An exciton in a spherical nanocrystal

An electron (1) and a hole (2) have the mass ratio m₂/m₁ = 1. In excitonic units, without image forces, H = −0.25∇₁² − 0.25∇₂² − 1/r₁₂, in the continuum ball r < 2, with ψ = 0 at its wall. Enclose E, the lowest L = 0 level.

Bounds are rounded outwards (lower ones, floors and orbital energies down, and upper ones and Ritz values up). Gaps and differences come from the printed numbers.

With T₁ and T₂ the kinetic terms, 0.4T₁ + 0.4T₂ − 1/r₁₂ is hydrogen-like with 1/μ = 0.4, so it's at least −μ/2 ≥ −1.250. The rest, with 0.6T₁ and 0.6T₂, has independent particles. Their orbitals, bounded by local energies and named as in hydrogen, put floors under the first levels. The last column is an estimate from above, from the largest basis below.
level | orbitals | their energies | floor | Ritz value
1 | 1s 1s | 0.370, 0.370 | −0.510 | 0.153
2 | 2p 2p | 0.757, 0.757 | 0.264 | 1.436
3 | 1s 2s | 0.370, 1.480 | 0.600 | 1.947
4 | 2s 1s | 1.480, 0.370 | 0.600 | 2.301
5 | 3d 3d | 1.245, 1.245 | 1.240 | 3.150
Given a floor ρ under level 2, Temple's inequality is E ≥ ⟨H⟩ − variance/(ρ − ⟨H⟩) for ⟨H⟩ < ρ. Lehmann's method optimizes it, and can use any later floor that exceeds the previous level's Ritz value, as at level 2.

Let x₁, x₂ and x₁₂ be the distances in units of the radius. Trial functions are (1 − x₁)(1 − x₂) times a polynomial Q in them.
Q = 1 has, in the unit ball, ⟨−½∇₁²⟩ = 5, ⟨−½∇₂²⟩ = 5 and ⟨1/x₁₂⟩ = 25/14. In H these count 0.125, 0.125 and −0.5 times. So ⟨H⟩ ≈ 0.6250 + 0.6250 − 0.8929, and E ≤ 0.358. That is above the floor 0.264, so Temple's bound is void.
Q = 3 + x₁ + x₂ − 3x₁₂ has ⟨−½∇₁²⟩ = 10725/1889, ⟨−½∇₂²⟩ = 10725/1889 and ⟨1/x₁₂⟩ = 4616/1889. So ⟨H⟩ ≈ 0.7097 + 0.7097 − 1.2218, and E ≤ 0.198. With variance 0.3467, Temple subtracts 0.3467/0.0664: E ≥ −5.03, which is weaker than level 1's floor.
Q = −7 − 6x₁ − 6x₂ + 13x₁₂ + 2x₁² + 2x₁x₂ + 2x₂² + 2x₁x₁₂ + 2x₂x₁₂ − 6x₁₂² has ⟨−½∇₁²⟩ ≈ 5.96380, ⟨−½∇₂²⟩ ≈ 5.96380 and ⟨1/x₁₂⟩ ≈ 2.66326. So ⟨H⟩ ≈ 0.74548 + 0.74548 − 1.33163, and E ≤ 0.160. With variance 0.09780, Temple subtracts 0.09780/0.1047: E ≥ −0.775, which is weaker than level 1's floor.

All Q up to a given degree, with gaps relative to ⟨1/r₁₂⟩ ≈ 1.33:
degree | functions | level whose floor is used | Lehmann lower | Ritz upper | relative gap | seconds, given the integrals
0 | 1 | – | no bound | 0.358 | – | 0.003
1 | 4 | 2 | −4.7 | 0.196 | 3.7 | 0.006
2 | 10 | 2 | −0.64 | 0.1581 | 0.60 | 0.006
3 | 20 | 2 | 0.04 | 0.15289 | 0.085 | 0.007
4 | 35 | 2 | 0.137 | 0.152343 | 0.012 | 0.008
5 | 56 | 2 | 0.1500 | 0.152292 | 0.0017 | 0.009
7 | 120 | 2 | 0.15208 | 0.152285 | 1.5e-4 | 0.02
9 | 220 | 2 | 0.152247 | 0.152285 | 2.9e-5 | 0.03
The first of these printed bounds to beat the floor −0.510 is at degree 3.

At degree 5, keeping only some powers of x₁₂, with the best Ritz value standing for E:
powers | functions | Lehmann | Ritz | E − Lehmann | Ritz − E
0 only | 21 | no bound | 0.299 | – | 0.15
0, 2, 4 | 34 | −6.9 | 0.192 | 7.1 | 0.040
0, 1 | 36 | −2.2 | 0.175 | 2.4 | 0.023

The best function's kinetic energies are 0.7393 and 0.7393 (uncertified). First-order theory gives π²/8 − 1.78607/2 ≈ 0.341, which misses a correlation energy of 0.19. As the radius varies:
radius | lower | upper
1.2 | 1.77180 | 1.77181
1.6 | 0.63406 | 0.63408
2 | 0.15224 | 0.15229